Free energy of equilibrium polymers with rings on the square lattice

Each edge of the infinite square lattice is empty (0) or carries a bond (1). A vertex has Boltzmann weight 2 with no bond, one bond or two bonds at a right angle; 1 with two bonds in line; and is otherwise forbidden. Bound κ = lim Z^(1/N), where Z sums these weights on a rectangle of N vertices, with the outgoing edges free. The free energy per vertex is −kT ln κ.

Bounds are rounded outwards (lower ones down, upper ones up). Gaps and percentages come from the printed numbers.

Let λₙ and μₙ be the growth factors of Z per row on an open strip and on a cylinder, with rows of n vertices. Building Z column by column instead uses a matrix S that is symmetric, because the weights are mirror symmetric. Rayleigh's principle for S, with half of a strip as trial vector, gives κ^(n−m) ≥ λₙ/λₘ for even m < n, and tr Sⁿ gives κⁿ ≤ μₙ for even n (Calkin–Wilf).

Each growth factor is the top eigenvalue of a transfer matrix T, in which a row stands for the n edges that lead to the next. Rows equivalent under spatial symmetry form one class. Entry (i, j) sums the weights of all rows of class j that can follow one of class i. Rows that are forbidden, or that nothing can follow, are left out.

With no vertices a row is one free edge, so λ₀ = 2.
Strip of 1, on 0, 1: T = [7 6; 6 1], so λ₁ = 4 + 3√5 ≈ 10.708.
Strip of 2, on 00, 01, 11: T = [25 44 20; 22 24 4; 20 8 1] has the characteristic factor x³ − 50x² − 751x + 3728, so λ₂ ≈ 61.265.
Cylinder of 2, joined both ways round, on 00, 01, 11: T = [13 24 12; 12 14 2; 12 4 1] has the characteristic factor x³ − 28x² − 231x + 1074, so μ₂ ≈ 33.882.
Strip of 3, on 000, 001, 010, 011, 101, 111: T = [89 156 80 144 68 64; 78 82 72 78 12 12; 80 144 16 32 64 16; 72 78 16 20 12 4; 68 24 64 24 2 2; 64 24 16 8 2 1] maps (59, 37, 38, 25, 23, 16) to (20251, 12790, 13184, 8582, 8010, 5534), so 20251/59 ≤ λ₃ ≤ 8010/23. Numerically, λ₃ ≈ 344.84.
Cylinder of 3, on 000, 001, 011, 111: T = [45 120 108 32; 40 80 48 8; 36 48 18 2; 32 24 6 1] maps (14, 9, 6, 4) to (2486, 1600, 1052, 704), so 1052/6 ≤ μ₃ ≤ 1600/9. Numerically, μ₃ ≈ 177.19.
Strip of 4, on 0000, 0001, 0010, 0011, 0101, 0110, 0111, 1001, 1011, 1111: T = [317 556 568 512 496 260 464 244 448 208; 278 294 504 274 268 232 252 44 84 40; 284 504 316 288 280 56 104 224 256 48; 256 274 288 222 92 56 62 44 52 12; 248 268 280 92 216 48 56 40 48 8; 260 464 112 112 96 16 32 208 96 16; 232 252 104 62 56 16 20 40 20 4; 244 88 448 88 80 208 80 8 16 8; 224 84 256 52 48 48 20 8 10 2; 208 80 96 24 16 16 8 8 4 1] maps (49, 31, 32, 21, 20, 21, 14, 20, 13, 9) to (96149, 60710, 62172, 40464, 38960, 41316, 26642, 38396, 25420, 17237), so 26642/14 ≤ λ₄ ≤ 41316/21. Numerically, λ₄ ≈ 1948.6.
Cylinder of 4, on 0000, 0001, 0011, 0101, 0111, 1111: T = [161 576 528 256 480 112; 144 420 296 144 188 24; 132 296 176 48 64 8; 128 288 96 116 56 4; 120 188 64 28 22 2; 112 96 32 8 8 1] maps (53, 34, 23, 22, 15, 10) to (54213, 34948, 23204, 22216, 15190, 10242), so 23204/23 ≤ μ₄ ≤ 34948/34. Numerically, μ₄ ≈ 1020.5.

Each eigenvalue lies between a Rayleigh quotient and the largest ratio (Tv)ᵢ/vᵢ of a positive vector (Collatz–Wielandt), and what follows uses those enclosures unrounded, or the exact values. The table skips some odd n, takes the best m, and gives the least gap so far in ln κ over the estimated entropy, Δ ≈ 1.09 per vertex.
n | m | κ ≥ | κ ≤ | gap/Δ | time
1 | 0 | 5.3541 | – | – | <0.01 s
2 | 0 | 5.5346 | 5.8209 | 4.6% | <0.01 s
3 | 2 | 5.6285 | – | 3.1% | <0.01 s
4 | 2 | 5.6396 | 5.6520 | 0.20% | <0.01 s
5 | 4 | 5.6453 | – | 0.11% | <0.01 s
6 | 4 | 5.64603 | 5.64667 | 0.010% | <0.01 s
8 | 6 | 5.646410 | 5.646445 | 0.00057% | <0.01 s
10 | 8 | 5.6464324 | 5.6464344 | 3.2×10⁻⁵% | 0.01 s
12 | 10 | 5.646433730 | 5.646433841 | 1.8×10⁻⁶% | 0.06 s
13 | 12 | 5.646433797 | – | 7.1×10⁻⁷% | 0.04 s

Parity matters here: λ₂/λ₁ = 5.721 exceeds κ and μ₃^(1/3) = 5.617 is below κ. In ln κ, the row n = 4 lies 0.11% of Δ below the best lower bound and 0.090% above the best upper one, whereas the naive λ₄^(1/4) = 6.644 lies 15% above the upper.

Altogether 5.646433797 ≤ κ ≤ 5.646433841, so 1.7310241595 ≤ ln κ ≤ 1.7310241673. Averaging each vertex weight independently, like Pauling, gives κ ≈ 4 × 20/16 = 5.0000, whose logarithm lies 11% of Δ below the lower bound.